A strict-correlation bound on the ground state of three electrons hopping on 10 sites of a face-centred cubic lattice

A finite lattice model has three spin-½ electrons, at most two per site. With coordinates in units of 1/√2, the sites are A (0,0,0), B (1,1,0), C (0,2,0), D (0,1,1), E (1,2,1), F (1,1,2), G (0,2,2), H (2,2,2), J (1,3,2), K (2,3,3). The Coulomb pair energy 36/r is rounded to w = 36, 25, 21, 18, 15, 14, 11 at squared distances r² = 1, 2, 3, 4, 6, 7, 11. A pair on one site has w = 50. A uniform field, adding 4 per unit of the first coordinate, gives the rounded site energies v = A 0, B 4, C 0, D 0, E 4, F 4, G 0, H 8, J 4, K 8. With n_i counting the particles on site i, the Hamiltonian is Ĥ = T + Σ v_i n_i + W, where W is the total repulsion and T hops with amplitude −t = −5 along the bonds AB, AD, BC, BD, BE, CD, CE, DE, DF, DG, EF, EG, EH, EJ, FG, FH, GJ, HJ, HK, JK. E₀ is its lowest eigenvalue.

Bounds are rounded outwards (lower ones down, upper ones up). Gaps come from the printed numbers.

The pair energies are
   A  B  C  D  E  F  G  H  J  K
A 50 36 25 36 21 21 18 15 14 11
B    50 36 36 36 25 21 21 18 14
C       50 36 36 21 25 18 21 14
D          50 36 36 36 21 21 15
E             50 36 36 36 36 21
F                50 36 36 25 21
G                   50 25 36 21
H                      50 36 36
J                         50 36
K                            50

Upper bounds. Without hopping, a best configuration (list of occupied sites) is ACK, with repulsion 25 + 11 + 14 = 50 and site energy 8, so E₀ ≤ 58. A trial vector from diagonalizing 450 states of least |S_z| gives E₀ ≤ 30.03, with ⟨n⟩ = A 0.56, B 0.24, C 0.24, D 0.34, E 0.24, F 0.15, G 0.24, H 0.18, J 0.26, K 0.54 (rounding makes them total 2.99). Gaps are relative to the 27.97 that hopping gains.

Lower bounds. For any potential u, Ĥ = (T + Σ (v_i + u_i) n_i) + (W − Σ u_i n_i). The first part describes free fermions, and is at least the sum of its lowest filled levels, which are rounded down here. The second is classical, and is at least its minimum over the 210 configurations.
1. Take u = 0. The filled levels sum to −2·20.05 − 7.84 = −47.94. The classical minimum is 50, at ACK (tied with AGK). So E₀ ≥ 2.06 (gap 100%).
2. Take u = −v, which leaves bare hopping. The filled levels sum to −2·22.50 − 11.31 = −56.31. The classical minimum is 50 + 8 = 58, at ACK (tied with AGK). So E₀ ≥ 1.69 (gap 101%).
3. Take the mean field of the trial occupations, Σ_{j≠i} w_ij ⟨n_j⟩ + 25⟨n_i⟩, rounded and shifted: u = (5, 19, 14, 25, 28, 19, 18, 17, 17, 0). The filled levels sum to −2·1.36 + 3.15 = 0.43. The classical minimum is 68 − 55 = 13, at BFJ (tied with BGH). So E₀ ≥ 13.43 (gap 59%).
4. Maximize over u, which is Kohn–Sham theory with the strictly correlated functional, and round: u = (6, 13, 14, 24, 20, 15, 15, 10, 11, 0). The filled levels sum to −2·4.31 + 1.68 = −6.94. The classical minimum is 53 − 26 = 27, at AEK (tied with AGH, BDJ, CDH, CDK, CFJ and CFK). So E₀ ≥ 20.06 (gap 36%).

Before u is rounded, mixtures of the free ground states and of the classical minima share one density, A 0.54, B 0.27, C 0.18, D 0.28, E 0.29, F 0.18, G 0.25, H 0.25, J 0.35, K 0.40 (uncertified; rounding makes them total 2.99). The determinant of the filled levels is itself a trial state, with energy at most 35.0. The gap of 9.97 has two sources: the trial vector lies 3.00 above step 4's sum of levels and 6.97 above its classical minimum. Eight of the vector's likeliest configurations are
configuration | repulsion W | Σu | W − Σu above its minimum | probability
AEK | 21 + 11 + 21 = 53 | 26 | 0 | 0.058
AGK | 18 + 11 + 21 = 50 | 21 | 2 | 0.053
ADK | 36 + 11 + 15 = 62 | 30 | 5 | 0.045
ACK | 25 + 11 + 14 = 50 | 20 | 3 | 0.042
BDK | 36 + 14 + 15 = 65 | 37 | 1 | 0.031
AFK | 21 + 11 + 21 = 53 | 21 | 5 | 0.030
CDK | 36 + 14 + 15 = 65 | 38 | 0 | 0.027
ADJ | 36 + 14 + 21 = 71 | 41 | 3 | 0.025

Changing the hopping, with u optimized anew and each gap relative to that hopping's gain:
t | E₀ ≥, with u = 0 | E₀ ≥, best u | E₀ ≤ | gap
1 | 43.5 | 55.66 | 56.84 | 102%
2 | 34.1 | 48.82 | 53.02 | 84%
5 | 2.0 | 20.06 | 30.03 | 36%
8 | −31.3 | −11.54 | 0.05 | 20%
20 | −165.9 | −143.76 | −130.91 | 6.8%
80 | −841.1 | −817.38 | −804.25 | 1.5%